Building the Kantorovich potential of four electrons on 9 sites of a triangular lattice

A finite lattice model has four electrons, at most one per site. Along two unit vectors at 60°, the sites are A (1,0), B (2,0), C (0,1), D (1,1), E (2,1), F (3,1), G (0,2), H (1,2), J (2,2):

   A B
  C D E F
   G H J

The Coulomb pair energy 120/r is rounded to w = 120, 69, 60, 45, 40 at squared distances r² = 1, 3, 4, 7, 9. The mean occupations are ρ = A 0.3, B 0.5, C 0.2, D 0.9, E 0.8, F 0.1, G 0.4, H 0.6, J 0.2. A plan is a mixture of configurations (lists of occupied sites) with these means, and V is the least mean repulsion of any plan. No quantum state with these occupations has less.

The pair energies are
    B   C   D   E   F   G   H   J
A 120 120 120  69  45  69  60  45
B      69 120 120  69  60  69  60
C         120  60  40 120  69  45
D             120  60 120 120  69
E                 120  69 120 120
F                      45  69 120
G                         120  60
H                             120

Given any potential u on the sites, call a configuration's repulsion minus its sum of u its net energy. If c is the lowest of the 126 net energies, averaging gives V ≥ c + Σ u_i ρ_i. Start from the Hartree potential Σ_{j≠i} w_ij ρ_j, rounded: u = A 324, B 338, C 329, D 356, E 336, F 289, G 326, H 349, J 319. The lowest is BCFH, with c = 385 − 338 − 329 − 289 − 349 = −920, so V ≥ −920 + 1353.7 = 433.7.

If every lowest configuration has at most k electrons in a set S, but ρ(S) > k, raising u on S by δ gains δ(ρ(S) − k), until a fuller configuration ties. Each step scans many sets for an S with a large gain. It lists the configurations that are lowest, then one that ties with them soonest and its present net energy.
1. S = DEH has ρ = 2.3 but gets 1 from BCFH. BCEH has 2 there, at 507 − 338 − 329 − 336 − 349 = −845, so δ = 75. Now u = (324, 338, 329, 431, 411, 289, 326, 424, 319), c = −995, V ≥ 531.2.
2. S = BDEG has ρ = 2.6 but gets at most 2 from BCEH, BCFH, CDFH. BDEG has 4 there, at 609 − 338 − 431 − 411 − 326 = −897, so δ = 98/2 = 49. Now u = (324, 387, 329, 480, 460, 289, 375, 424, 319), c = −1093, V ≥ 560.6.
3. S = AFJ has ρ = 0.6 but gets none from BCEH, BDEG. ADEH has 1 there, at 609 − 324 − 480 − 460 − 424 = −1079, so δ = 14. Now u = (338, 387, 329, 480, 460, 303, 375, 424, 333), c = −1093, V ≥ 569.
4. S = CDF has ρ = 1.2 but gets 1 from ADEH, BCEH, BDEG. BDFH has 2 there, at 507 − 387 − 480 − 303 − 424 = −1087, so δ = 6. Now u = (338, 387, 335, 486, 460, 309, 375, 424, 333), c = −1099, V ≥ 570.2.
5. S = CDJ has ρ = 1.3 but gets 1 from ADEH, BCEH, BDEG, BDFH. CDEH has 2 there, at 609 − 335 − 486 − 460 − 424 = −1096, so δ = 3. Now u = (338, 387, 338, 489, 460, 309, 375, 424, 336), c = −1102, V ≥ 571.1.
6. S = ABCDJ has ρ = 2.1 but gets 2 from ADEH, BCEH, BDEG, BDFH, CDEH, DEGJ. BDGJ has 3 there, at 489 − 387 − 489 − 375 − 336 = −1098, so δ = 4. Now u = (342, 391, 342, 493, 460, 309, 375, 424, 340), c = −1110, V ≥ 571.5.

The lowest configurations can now be mixed into ρ, and such a plan attains the bound:
probability | configuration | repulsion | sum of u
0.3 | ADEH | 120 + 69 + 60 + 120 + 120 + 120 = 609 | 1719
0.2 | BDEG | 120 + 120 + 60 + 120 + 120 + 69 = 609 | 1719
0.1 | BCEH | 69 + 120 + 69 + 60 + 69 + 120 = 507 | 1617
0.1 | BDFH | 120 + 69 + 69 + 60 + 120 + 69 = 507 | 1617
0.1 | BDGJ | 120 + 60 + 60 + 120 + 69 + 60 = 489 | 1599
0.1 | CDEH | 120 + 60 + 69 + 120 + 120 + 120 = 609 | 1719
0.1 | DEGJ | 120 + 120 + 69 + 69 + 120 + 60 = 558 | 1668
Hence V = 0.3·609 + 0.2·609 + 0.1·507 + 0.1·507 + 0.1·489 + 0.1·609 + 0.1·558 = 571.5, which is 105.56 below the mean field, Σ_{i<j} w_ij ρ_i ρ_j = 677.06. Relative to that 105.56, the gap was 131% initially, 38% after step 1, 2.4% after step 3 and 0.38% after step 5.

Other starting points would have given:
trial potential | u, rounded | lowest | V ≥ | gap
zero | 0, 0, 0, 0, 0, 0, 0, 0, 0 | AFGJ | 384 | 178%
the Fermi–Amaldi potential, 3/4 of Σ_{j≠i} w_ij ρ_j | 243, 254, 247, 267, 252, 217, 245, 262, 239 | BCFH | 420.9 | 143%
the potential of ρ less the one unit of charge nearest the site (its own first) | 240, 278, 233, 344, 312, 181, 254, 301, 223 | BCEH | 544.7 | 25%